Inner projections for a two-electron quantum dot

Two electrons in ℝ² have H = ½(p₁² + p₂² + r₁² + r₂²) + V in oscillator units, with V = 5/r at distance r. In effective atomic units that is ω = 1/25. E is the lowest level with relative angular momentum 3 (a triplet) and an unexcited centre of mass.

Bounds are rounded outwards (lower ones down, upper ones up). Gaps come from the printed numbers.

Write the state as f(r) times the free r³ exp(−r²/4). On f, H = 5 + K + V, and means ⟨…⟩ have the weight r⁷ exp(−r²/2). Here Krᵏ = k rᵏ − k(k + 6) rᵏ⁻², so Kr = −7/r + r and Kr² = −16 + 2r². Its levels are 0, 2, 4, … ⟨Krᵏ⟩ = 0 and ⟨r⟩ = μ = (35/16)√(π/2) ≈ 2.741625 give ⟨r⁻¹⟩ = (1/7)μ, ⟨r²⟩ = 8, ⟨r³⟩ = 9μ, ⟨r⁴⟩ = 80 and ⟨r⁵⟩ = 99μ.

Schwarz's inequality gives V ≥ |g⟩⟨g|/⟨g²/V⟩ for any g. Choosing g = (K − ε)f makes this weaker repulsion solvable: it lifts as many of K's levels above ε as the quadratic form G = ⟨fg⟩ + ⟨g²/V⟩ has negative directions. Try f = 1 + (5/7)r, with Kf = −5/r + (5/7)r and 1/V = r/5:
⟨f²⟩ = ⟨1 + (10/7)r + (25/49)r²⟩ = 1 + (10/7)μ + 200/49 = 249/49 + (10/7)μ
⟨f Kf⟩ = ⟨−5/r − 25/7 + (5/7)r + (25/49)r²⟩ = −(5/7)μ − 25/7 + (5/7)μ + 200/49 = 25/49
⟨rf²⟩ = ⟨r + (10/7)r² + (25/49)r³⟩ = μ + 80/7 + (225/49)μ = 80/7 + (274/49)μ
⟨rf Kf⟩ = ⟨−5 − (25/7)r + (5/7)r² + (25/49)r³⟩ = −5 − (25/7)μ + 40/7 + (225/49)μ = 5/7 + (50/49)μ
⟨r(Kf)²⟩ = ⟨25/r − (50/7)r + (25/49)r³⟩ = (25/7)μ − (50/7)μ + (225/49)μ = (50/49)μ.
So G ≈ 1.0697 − 10.403ε + 5.3519ε², negative from 0.109 to 1.835. Hence E − 5 ≥ 1.834. This f has the exact cusp, so (K + V)f = 25/7 + (5/7)r, with mean 1.84539 and variance 0.0201. Temple's bound with the free level 2 is 1.715.

At ε = 1.835, one level must be lifted:
f = 1 + 0.74r + 0.097r²
g = −5.18/r − 3.387 − 0.6179r + 0.016005r²
⟨fg⟩ ≈ ⟨−5.18/r − 7.2202 − 3.62674r − 0.76978r² − 0.0480926r³ + 0.00155249r⁴⟩ ≈ −26.4129
⟨g²/V⟩ ≈ ⟨5.36648/r + 7.01786 + 3.57464r + 0.803969r² + 0.0546765r³ − 0.0039558r⁴ + 0.000051232r⁵⟩ ≈ 26.3983.
G ≈ −0.0146 < 0, so E − 5 ≥ 1.835. Bazley's projection on 1, 2, 4, 8 and 16 of K's eigenfunctions gives 1.823, 1.8331, 1.83548, 1.835889 and 1.8359444.

Building f from the first n of 1, r, r², …, with Rayleigh–Ritz in the same, encloses E − 5. Gaps are relative to V's shift of this level, about 1.84.
n | lower | upper | gap | time
2 | 1.8350 | 1.8372 | 0.12% | 7 ms
3 | 1.83595053 | 1.83595134 | 4.4×10⁻⁵% | 8 ms
4 | 1.8359510924 | 1.8359510990 | 3.6×10⁻⁷% | 9 ms
So 6.8359510924 ≤ E ≤ 6.8359510990.